Glauber dynamics of the hard-core gas on the diamond lattice

Every site of the diamond lattice (each site has 4 neighbours) has a particle (●) or none (○). A configuration's weight has a factor 0 per bond with both ends occupied. At rate 1 each site is redrawn given the rest. Bound the generator's least nonzero decay rate Δ, for all large periodic systems whose sides are multiples of 6 cells.

All bounds and ranges are rounded outwards (lower limits down, upper ones up).

Dobrushin's bound. A one-site difference between two coupled copies heals at rate 1. It spreads to a neighbour no faster than its influence, the total variation by which it changes that neighbour's law. So Δ ≥ 1 − Σ influence. Throughout, outside neighbours are treated as independent, even if shared or adjacent, which only adds cases. A site's law, as one neighbour (the partner) changes, with one row for each value of its odds:
other neighbours | odds ●:○ without the partner | P(●) if the partner is ●, ○ | influence
●●● | 0:1 | 0, 0 | 0
○○○ | 1:1 | 0, 1/2 | 1/2
Here 1 − (4·1/2) is −1, so it fails.

Pairs. Minus the generator is a sum H of projectors hₓ = 1 − (conditional average over site x), which commute unless adjacent, so H² ≥ H + Σ{h,h′} over bonds. Also {h,h′} ≥ −c(h + h′), with c the two sites' maximal correlation given the rest. The largest distinct values:
their odds without each other | joint weights | c²
1:1, 1:1 | [[0,1], [1,1]] | 1²/(1·2·1·2) = 1/4
So the largest c equals the largest influence, and this gains nothing on Dobrushin.

Clusters. A semidefinite program shares the products in H² among the bonds and the connected sets of k sites, so that each set's Σb{h,h′} + Σah is ≥ 0 for every boundary. Then Δ ≥ 1 − Σa, summed over the sets that contain a site.
k | shapes | boundary cases | Δ ≥ (each a constant) | Δ ≥ (each a depends on the neighbours) | unknowns in the latter | seconds
2 | 1 | 2 | fails (≈ −1.0) | fails (≈ −1.0) | 1 | 0.01
3 | 1 | 7 | fails (≈ −0.45) | fails (≈ −0.45) | 5 | 0.02
4 | 2 | 18 | fails (≈ −0.21) | fails (≈ −0.21) | 11 | 0.04
5 | 3 | 49 | fails (≈ −0.056) | fails (≈ −0.056) | 25 | 0.2

Upper bound. Δ ≤ ⟨H²⟩/⟨H⟩ for any test function. Take Σεₓuₓ, with u = 1, 0 on ●, ○ and ε alternating in sign. With dₓ = hₓuₓ, the ratio is 1 + 2Σ_bonds Re(ε*ε′)⟨dd′⟩/Σ_sites |ε|²⟨d²⟩. Each average lies between its extremes over all boundary conditions of a surrounding patch:
patch | ⟨d²⟩ | ⟨dd′⟩ | Δ ≤
8 sites (0.01 s) | 0.029 to 0.236 | 0.0031 to 0.0834 | 0.948
10 sites (0.01 s) | 0.029 to 0.236 | 0.0031 to 0.0834 | 0.948
14 sites (0.02 s) | 0.029 to 0.207 | 0.0031 to 0.077 | 0.941
20 sites (0.9 s) | 0.029 to 0.193 | 0.0031 to 0.0708 | 0.936
Per cell, the last is 1 + (−8·0.0031)/(2·0.193). So Δ ≤ 0.936, and none of these lower bounds is positive.